Is the CCSD density matrix that of any state? Cyanogen bromide (BrCN) with C–N at 1.7 Å, (6e, 6o)

The model geometry is linear, with these bond lengths in Å: C–Br 1.78; C–N 1.16. From there C–N is set to 1.7 Å, the pieces moving rigidly. H is the Coulomb Hamiltonian of 6 electrons in the 6 natural orbitals of a ¹A₁ CASSCF/cc-pVDZ solution, with 21 inner orbitals (12 a₁, 1 a₂, 4 b₁, 4 b₂) kept full. This finite model is defined by its integrals in double precision, and its lower bounds say nothing about the continuum.

Orbitals (C2v labels; main atomic weights):
1 (a₁): σ(C–N); N 2p 45%, C 2s 31%
2 (b₁), 3 (b₂): π(C–N); N 2p 57%, C 2p 40%
4 (b₁), 5 (b₂): π*(C–N); C 2p 54%, N 2p 42%
6 (a₁): σ*(C–N); N 2p 52%, C 2s 28%

The determinant Φ with occupations |222000⟩ lies at −2664.3509 hartree. E is H's lowest singlet eigenvalue, in millihartree (mEh) from there, and −E will be called the correlation energy. Which positivity conditions do the CCSD moments break, and does that take the CCSD energy below E?

Energy bounds are rounded outwards (lower ones down, upper ones up), and the Hartree–Fock, MP2, CCSD and CCSD(T) energies towards E. The bounds' gaps, and the percentages that follow, come from the printed numbers.

⟨H⟩ is linear in the one- and two-electron density matrices (the moments), so its minimum under conditions that every state obeys is a lower bound, here certified in interval arithmetic. The minimizing moments are called the optimum. With annihilators a, occupations n = a†a and their total N, ⟨B†B⟩ ≥ 0 for any linear combination B of monomials aa (D), a†a† (Q) or a†a (G). For aaa (T1) or a†aa (T2), the three-electron terms cancel in ⟨B†B + BB†⟩ ≥ 0. The moments are spin-invariant, and obey the sum rules ⟨X(N − 6)⟩ = ⟨XS_z⟩ = 0 for X = 1 or a†a.

Full CI (55 ¹A₁ functions) gives a state Ψ with the leading weights |222000⟩ 0.733, |202200⟩ 0.060, |220020⟩ 0.060, |211110⟩ 0.050, |112101⟩ 0.024, |121011⟩ 0.024. Ψ proves E ≤ −250.21 and is numerically exact, so a lower bound's gap to that is its own slack. MP2, CCSD (iterated from the CISD amplitudes) and CCSD(T) are floating-point values for the same H, on the restricted Hartree–Fock solution that Φ relaxes to. Its HOMO–LUMO gap is 0.45 hartree. In mEh from Φ, it lies at −8.13, MP2 at −265.96, CCSD at −238.71 and CCSD(T) at −244.27.

The CCSD moments are symmetrized matrix elements between its left (Λ) and right states. They obey the sum rules and give its energy, but since the two states differ, squares need not be positive. Like the optima, they are uncertified. In this selection, n with no arrow counts both spins, and S is an orbital's spin.
rounded mean of | Ψ | CCSD | DQG+T1+T2 | DQG
n₁ | 1.896 | 1.905 | 1.892 | 1.887
n₂, n₃ | 1.749 | 1.757 | 1.745 | 1.745
n₄, n₅ | 0.250 | 0.242 | 0.255 | 0.255
n₆ | 0.105 | 0.097 | 0.109 | 0.113
a†₄↑a†₄↓a₂↓a₂↑ | −0.255 | −0.256 | −0.253 | −0.258
a†₆↑a†₆↓a₁↓a₁↑ | −0.126 | −0.124 | −0.126 | −0.130
a†₆↑a†₆↓a₂↓a₂↑ | −0.032 | −0.031 | −0.034 | −0.053
S₂·S₃ | −0.038 | −0.048 | −0.042 | −0.044
S₁·S₂ | −0.021 | −0.023 | −0.023 | −0.023

An eigenvalue is the least value of a condition's mean square over B with coefficients of norm 1. For the CCSD moments:
condition | eigenvalue | its operator B
D | −0.0060 | 0.68 a₅↓a₄↑ − 0.68 a₅↑a₄↓ − 0.20 a₃↓a₂↑ + 0.20 a₃↑a₂↓ + …
Q | −0.0059 | 0.68 a†₂↑a†₃↓ − 0.68 a†₂↓a†₃↑ − 0.20 a†₄↑a†₅↓ + 0.20 a†₄↓a†₅↑ + …
G | −0.0082 | 0.49 a†₂↑a₅↑ + 0.49 a†₂↓a₅↓ + 0.49 a†₃↑a₄↑ + 0.49 a†₃↓a₄↓ + …
T1 | −0.0019 | 0.52 a₆↑a₃↓a₂↑ − 0.52 a₆↑a₃↑a₂↓ − 0.34 a₅↑a₂↓a₁↑ + 0.34 a₄↑a₃↓a₁↑ + 0.23 a₅↑a₂↑a₁↓ + …
T2 | −0.014 | 0.45 n₅↓a₃↑ + 0.42 n₅↑a₃↑ − 0.35 a†₃↓a₅↓a₅↑ − 0.24 a†₄↓a₅↓a₂↑ + 0.21 n₄↑a₃↑ + …

CCSD violates D, for example on orbitals 2 [π(C–N)] and 4 [π*(C–N)]. Take B₁ = a₂↓a₂↑ and B₂ = a₄↓a₄↑.
rounded mean of | Ψ | CCSD
B₁†B₁ = n₂↑n₂↓ | 0.8333 | 0.8322
B₂†B₂ = n₄↑n₄↓ | 0.0839 | 0.0749
B₁†B₂ = a†₂↑a†₂↓a₄↓a₄↑ | −0.2552 | −0.2562
In the last column the cross term's size exceeds the Cauchy–Schwarz limit √(0.8322×0.0749) = 0.2497. For B = B₁ + 3B₂, ⟨B†B⟩ = 0.8322 + 9×0.0749 − 6×0.2562 = −0.0309, against 0.0572 in Ψ.

CCSD violates Q, for example on orbitals 2 [π(C–N)] and 4 [π*(C–N)]. Take B₁ = a†₄↑a†₄↓ and B₂ = a†₂↑a†₂↓.
rounded mean of | Ψ | CCSD
B₁†B₁ = (1−n₄↑)(1−n₄↓) = 1 − n₄↑ − n₄↓ + n₄↑n₄↓ | 0.8336 | 0.8327
B₂†B₂ = (1−n₂↑)(1−n₂↓) = 1 − n₂↑ − n₂↓ + n₂↑n₂↓ | 0.0842 | 0.0753
B₁†B₂ = a₄↓a₄↑a†₂↑a†₂↓ = a†₂↑a†₂↓a₄↓a₄↑ | −0.2552 | −0.2562
In the last column the cross term's size exceeds the Cauchy–Schwarz limit √(0.8327×0.0753) = 0.2504. For B = B₁ + 3B₂, ⟨B†B⟩ = 0.8327 + 9×0.0753 − 6×0.2562 = −0.0268, against 0.0602 in Ψ.

CCSD violates G, for example on orbitals 2, 3 [π(C–N)] and 4, 5 [π*(C–N)]. Take B₁ = a†₄↓a₃↓ and B₂ = a†₂↑a₅↑.
rounded mean of | Ψ | CCSD
B₁†B₁ = n₃↓(1−n₄↓) = n₃↓ − n₃↓n₄↓ | 0.782 | 0.773
B₂†B₂ = (1−n₂↑)n₅↑ = n₅↑ − n₂↑n₅↑ | 0.032 | 0.016
B₁†B₂ = a†₃↓a₄↓a†₂↑a₅↑ = −a†₂↑a†₃↓a₅↑a₄↓ | 0.108 | 0.127
In the last column the cross term's size exceeds the Cauchy–Schwarz limit √(0.773×0.016) = 0.111. For B = B₁ − 5B₂, ⟨B†B⟩ = 0.773 + 25×0.016 − 10×0.127 = −0.097, against 0.502 in Ψ.

CCSD violates T2, for example on orbitals 1 [σ(C–N)] and 2, 3 [π(C–N)]. Take B₁ = a†₂↓a₂↑a₁↑ and B₂ = a†₃↓a₃↑a₁↑ (braces are anticommutators).
rounded mean of | Ψ | CCSD
{B₁†, B₁} = n₁↑n₂↑(1−n₂↓) + (1−n₁↑)(1−n₂↑)n₂↓ = n₂↓ + n₁↑n₂↑ − n₁↑n₂↓ − n₂↑n₂↓ | 0.0274 | 0.0310
{B₂†, B₂} = n₁↑n₃↑(1−n₃↓) + (1−n₁↑)(1−n₃↑)n₃↓ | 0.0274 | 0.0310
{B₁†, B₂} = [n₁↑ + (1−n₁↑)]a†₂↑a†₃↓a₃↑a₂↓ = a†₂↑a†₃↓a₃↑a₂↓ | −0.0255 | −0.0320
In the last column the cross term's size exceeds the Cauchy–Schwarz limit √(0.0310×0.0310) = 0.0310. For B = B₁ + B₂, ⟨B†B + BB†⟩ = 0.0310 + 0.0310 − 2×0.0320 = −0.0020, against 0.0038 in Ψ.

The lower bounds L are:
conditions | L | gap over −E | seconds
DQ | −1498.75 | 499% | 0.04
DQG | −267.37 | 6.9% | 0.08
DQG+T1 | −261.52 | 4.5% | 0.1
DQG+T1+T2 | −254.54 | 1.7% | 0.3
Each comes with an identity ⟨H⟩ − L = a sum of squares, which holds for any moments that obey the sum rules. Split by condition, the certificates found give, in mEh:
certificate | moments | D | Q | G | T1 | T2 | rounding | ⟨H⟩ − L
DQ | Ψ | 631.85 | 616.69 | – | – | – | 0.00 | 1248.54
DQ | CCSD | 636.22 | 623.82 | – | – | – | 0.00 | 1260.04
DQG | Ψ | 1.30 | 3.21 | 12.64 | – | – | 0.01 | 17.16
DQG | CCSD | 0.23 | 2.83 | 25.60 | – | – | 0.00 | 28.66
DQG+T1 | Ψ | 0.79 | 1.12 | 6.94 | 2.45 | – | 0.01 | 11.31
DQG+T1 | CCSD | −0.81 | −0.61 | 21.77 | 2.45 | – | 0.01 | 22.81
DQG+T1+T2 | Ψ | 0.02 | 0.05 | 1.85 | 0.00 | 2.40 | 0.01 | 4.33
DQG+T1+T2 | CCSD | −0.02 | −0.04 | 12.15 | 0.00 | 3.74 | 0.00 | 15.83

CCSD is at least 11.50 mEh above E (about 4.6% of −E), although no state has its moments. CCSD(T) is at least 5.94 mEh above E (about 2.4% of −E). DQG+T1 already shows that MP2 is below E, and DQG+T1+T2 puts it at least 11.42 mEh below (about 4.6% of −E).